A ladder of bounds on the lowest ¹Σ⁺, ³Σ⁺ and ³Π levels of LiHe₂H⁶⁺ (line, R = 1.25 bohr)

Two electrons move in the continuum around fixed nuclei: Li, H, He(1) and He(2) lie on a line in that order, with spacing R, where R = 1.25. In atomic units Ĥ = h₁ + h₂ + 1/r₁₂, with h = −∇²/2 − 3/r_Li − 1/r_H − 2/r_He(1) − 2/r_He(2). Energies omit the nuclear repulsion, 2/1.25 + 3/1.25 + 4/1.25 + 2/2.5 + 6/2.5 + 6/3.75 = 12. The point group is C∞v, of whose rotations about the z axis only multiples of 45° are used to sort the states. In each of the sectors ¹Σ⁺ (totally symmetric), ³Σ⁺ and ³Π (transforming like x), the levels are E₀ ≤ E₁ ≤ …, with each multiplet counted once. Enclose E₀.

Bounds are rounded outwards (lower ones and ρ down, upper ones up). Percentage gaps come from the printed numbers.

The simplest bound unites the centres. With the hydrogen-like g_A = −∇²/2 − 8/r_A, h = (3/8)g_Li + (1/8)g_H + (1/4)g_He(1) + (1/4)g_He(2), so dropping the repulsion and filling each g's shells gives at least −64 for singlets (1s²) and −40 for triplets (1s 2s). The states of h below −2.1 are counted by the eigenvalues above 1 of its Birman–Schwinger kernel. Expanding that in 1540 Sturmians, with a bound on the rest, shows that eigenvalue number 16 is at most 0.969, so there are only 15: 7×σ + 3×π + δ. Gaussian orbitals |i⟩ approximate those, and 3×π + 5×σ more allow for correlation. Bounds on their residuals prove h ≥ Σ eᵢ|i⟩⟨i| − 2.1(1 − P), where P projects on all 26. These are the main ones used below, with their radius about the centre of charge, their mean inverse distance from each kind of centre (which shows where they sit) and their e:

orbital | √⟨r²⟩ | ⟨1/r_Li⟩ | ⟨1/r_H⟩ | ⟨1/r_He(1)⟩ | ⟨1/r_He(2)⟩ | e
1σ | 1.74 | 2.93 | 0.87 | 0.42 | 0.27 | −6.681
2σ | 1.27 | 0.42 | 0.78 | 1.90 | 1.02 | −5.693
3σ | 1.71 | 0.52 | 0.94 | 0.88 | 1.44 | −4.546
4σ | 1.61 | 0.75 | 1.10 | 1.09 | 0.92 | −3.767
1π | 1.7 | 0.58 | 0.73 | 0.68 | 0.45 | −3.322
2π | 2.0 | 0.62 | 0.58 | 0.61 | 0.51 | −2.887
3π | 2.4 | 0.49 | 0.52 | 0.52 | 0.54 | −2.210

¹Σ⁺ has 12·13/2 (σ⊗σ) + 6·7/2 (π⊗π) + 1·2/2 (δ⊗δ) = 100 configurations. ³Σ⁺ has 12·11/2 (σ⊗σ) + 6·5/2 (π⊗π) = 81 configurations. ³Π has 12·6 (σ⊗π) + 6·1 (π⊗δ) = 78 configurations. Without repulsion a configuration has its bare energy, the sum of its e. A state with an electron outside P is only known to lie above −6.681 − 2.1 = −8.781, a ceiling on every bound from these orbitals. Bazley's projection restores part of the repulsion: by Cauchy–Schwarz, 1/r₁₂ is at least the operator that is (Q r₁₂ Q)⁻¹ on a set Q of configurations and 0 elsewhere, so that replacement lowers every level.

Alone in Q, a configuration is lifted by 1/⟨r₁₂⟩, which is less than its true ⟨1/r₁₂⟩, while the others stay at their bare energies. The lowest few are:

sector | configuration | bare | ⟨r₁₂⟩ | bare + 1/⟨r₁₂⟩ | ⟨1/r₁₂⟩
¹Σ⁺ | (1σ)² | −6.681 − 6.681 = −13.362 | 0.7611 | −12.05 | 1.82
¹Σ⁺ | 1σ 2σ | −6.681 − 5.693 = −12.374 | 2.642 | −12.00 | 0.438
¹Σ⁺ | (2σ)² | −5.693 − 5.693 = −11.386 | 1.134 | −10.50 | 1.21
¹Σ⁺ | 1σ 3σ | −6.681 − 4.546 = −11.227 | 2.733 | −10.86 | 0.539
³Σ⁺ | 1σ 2σ | −6.681 − 5.693 = −12.374 | 2.678 | −12.00 | 0.405
³Σ⁺ | 1σ 3σ | −6.681 − 4.546 = −11.227 | 2.788 | −10.87 | 0.456
³Σ⁺ | 1σ 4σ | −6.681 − 3.767 = −10.448 | 2.261 | −10.01 | 0.601
³Σ⁺ | 2σ 3σ | −5.693 − 4.546 = −10.239 | 1.797 | −9.68 | 0.651
³Π | 1σ 1π | −6.681 − 3.322 = −10.003 | 2.175 | −9.54 | 0.554
³Π | 1σ 2π | −6.681 − 2.887 = −9.568 | 2.375 | −9.15 | 0.566
³Π | 2σ 1π | −5.693 − 3.322 = −9.015 | 2.066 | −8.53 | 0.574
³Π | 1σ 3π | −6.681 − 2.210 = −8.891 | 2.883 | −8.54 | 0.462

With Q made of all configurations of the lowest orbitals (21 s in all), each sector's first two levels are bounded as follows:

orbitals | size of Q in ¹Σ⁺ | E₀ ≥ | E₁ ≥ | size of Q in ³Σ⁺ | E₀ ≥ | E₁ ≥ | size of Q in ³Π | E₀ ≥ | E₁ ≥
1 | 1 | −12.374 | −12.049 | 0 | −12.374 | −11.227 | 0 | −10.003 | −9.568
2 | 3 | −12.093 | −11.929 | 1 | −12.001 | −11.227 | 0 | −10.003 | −9.568
3 | 6 | −12.091 | −11.904 | 3 | −11.988 | −10.846 | 0 | −10.003 | −9.568
4 | 10 | −12.083 | −11.891 | 6 | −11.985 | −10.821 | 0 | −10.003 | −9.568
8 | 13 | −12.079 | −11.889 | 7 | −11.985 | −10.821 | 8 | −9.543 | −9.061
15 | 35 | −12.064 | −11.871 | 24 | −11.982 | −10.816 | 24 | −9.539 | −9.045
21 | 61 | −12.053 | −11.857 | 46 | −11.981 | −10.814 | 50 | −9.530 | −9.030
26 | 100 | −12.030 | −11.786 | 81 | −11.980 | −10.811 | 78 | −9.528 | −9.017

For a normalized ψ of K symmetrized correlated Gaussians, λ = ⟨Ĥ⟩ is an upper bound and r = (Ĥ − λ)ψ is the residual. If λ < ρ ≤ E₁, then (Ĥ − E₀)(Ĥ − ρ) ≥ 0, which gives Temple's E₀ ≥ λ − ‖r‖²/(ρ − λ). Even with half its kinetic energy, h is certified to stay above −14. So with T the electrons' kinetic energy and any s > 0, Ĥ + c ≥ (T + s)/2 for c = 28 + s/2. Dividing the product by Ĥ + c discounts the residual's short wavelengths, and gives the weighted bound E₀ ≥ λ − μ(ρ + c)/(ρ − λ) for a certified μ ≥ 2⟨r|(T + s)⁻¹|r⟩. Both norms are rounded up far enough to cover the rounding of λ.

¹Σ⁺ has ρ = −11.786, s = 5 and c = 30.5:

K | λ | ‖r‖² | μ | Temple's bound | weighted bound | seconds
4 | −11.732 | 21.6 | 0.262 | no bound | no bound | 0.2
8 | −11.891 | 20.0 | 0.164 | −202.4 | −41.121 | 0.4
16 | −11.970 | 12.4 | 0.0726 | −79.4 | −19.354 | 0.9
32 | −11.999 | 7.23 | 0.0145 | −46.0 | −13.273 | 1.9
64 | −12.006 | 3.44 | 0.00255 | −27.7 | −12.223 | 4.7
128 | −12.0069 | 1.30 | 0.000247 | −17.90 | −12.0279 | 14
256 | −12.00705 | 0.620 | 2.15×10⁻⁵ | −14.82 | −12.00888 | 50

In the last row ρ − λ = 0.22105, so the weighted bound subtracts 2.15×10⁻⁵·18.714/0.22105 ≤ 0.00183.

³Σ⁺ has ρ = −10.811, s = 5 and c = 30.5:

K | λ | ‖r‖² | μ | Temple's bound | weighted bound | seconds
4 | −11.729 | 21.5 | 0.259 | −35.2 | −17.284 | 0.2
8 | −11.882 | 20.4 | 0.161 | −31.0 | −14.842 | 0.4
16 | −11.954 | 11.4 | 0.0424 | −21.93 | −12.685 | 0.9
32 | −11.969 | 6.17 | 0.00810 | −17.30 | −12.107 | 1.8
64 | −11.9728 | 3.11 | 0.00114 | −14.65 | −11.9922 | 4.3
128 | −11.97329 | 0.975 | 0.000104 | −12.813 | −11.97506 | 14
256 | −11.973336 | 0.431 | 9.85×10⁻⁶ | −12.345 | −11.973503 | 50

In the last row ρ − λ = 1.162336, so the weighted bound subtracts 9.85×10⁻⁶·19.689/1.162336 ≤ 0.000167.

³Π has ρ = −9.017, s = 10 and c = 33 (its Gaussians also reach ³Φ, which Bazley's bound puts above −8.781):

K | λ | ‖r‖² | μ | Temple's bound | weighted bound | seconds
4 | −9.403 | 16.5 | 0.103 | −52.2 | −15.803 | 0.3
8 | −9.477 | 12.8 | 0.0582 | −37.4 | −12.512 | 0.7
16 | −9.510 | 7.31 | 0.0164 | −24.4 | −10.308 | 1.5
32 | −9.5192 | 3.72 | 0.00397 | −16.93 | −9.7088 | 3.2
64 | −9.5210 | 1.92 | 0.000767 | −13.34 | −9.5575 | 8.5
128 | −9.52138 | 0.794 | 0.000147 | −11.10 | −9.52837 | 25
256 | −9.52143 | 0.587 | 3.70×10⁻⁵ | −10.69 | −9.52319 | 92

In the last row ρ − λ = 0.50443, so the weighted bound subtracts 3.70×10⁻⁵·23.983/0.50443 ≤ 0.00176.

Here are the lower bounds together. In brackets is each one's gap to the best upper bound, relative to the ionization energy (the ion's ground energy, from a separate trial function, less this level's upper bound: −6.679 + 12.007 = 5.328 for ¹Σ⁺, −6.679 + 11.973 = 5.294 for ³Σ⁺, −6.679 + 9.521 = 2.842 for ³Π).

method | ¹Σ⁺ | ³Σ⁺ | ³Π
united centres | −64 (976%) | −40 (529%) | −40 (1072%)
bare | −13.362 (25%) | −12.374 (7.6%) | −10.003 (17%)
Bazley, one configuration | −12.374 (6.9%) | −12.001 (0.52%) | −9.568 (1.6%)
Bazley, 26 orbitals | −12.030 (0.43%) | −11.980 (0.13%) | −9.528 (0.23%)
Temple | −14.82 (53%) | −12.345 (7.0%) | −10.69 (41%)
weighted | −12.00888 (0.034%) | −11.973503 (0.0032%) | −9.52319 (0.062%)
E₀ ∈ | [−12.00888, −12.00705] | [−11.973503, −11.973336] | [−9.52319, −9.52143]

³Σ⁺ − ¹Σ⁺ is in [0.033547, 0.035544], and the first row whose bound on ³Σ⁺ proves that order is "Bazley, one configuration". ³Π − ¹Σ⁺ is in [2.48386, 2.48745], and the first row whose bound on ³Π proves that order is "bare". Adding 12 for the centres puts ¹Σ⁺ above −0.009, at least 7.213 above separated ground-state Li⁺ + He²⁺ + He²⁺ + H⁺ (at most −(3 − 5/16)² ≤ −7.222, by a screened 1s² trial function). Adding 12 for the centres puts ³Σ⁺ above 0.026, at least 6.526 above separated ground-state Li²⁺ + He⁺ + He²⁺ + H⁺ (−9/2 − 2 = −6.5). The lowest triplet is ³Σ⁺, as the same methods give ³Π ≥ −9.52319 and at least −8.781 in every other sector. The last trial functions have these means, which are not bounds (Σ runs over the electrons, and equivalent centres are averaged):

state | kinetic energy | r₁₂ | 1/r₁₂ | Σ1/r_Li | Σ1/r_H | Σ1/r_He(1) | Σ1/r_He(2)
¹Σ⁺ | 6.415 | 2.56 | 0.492 | 3.478 | 1.662 | 2.143 | 1.265
³Σ⁺ | 6.563 | 2.79 | 0.386 | 3.339 | 1.580 | 2.279 | 1.384
³Π | 5.704 | 2.69 | 0.423 | 3.359 | 1.494 | 1.190 | 0.848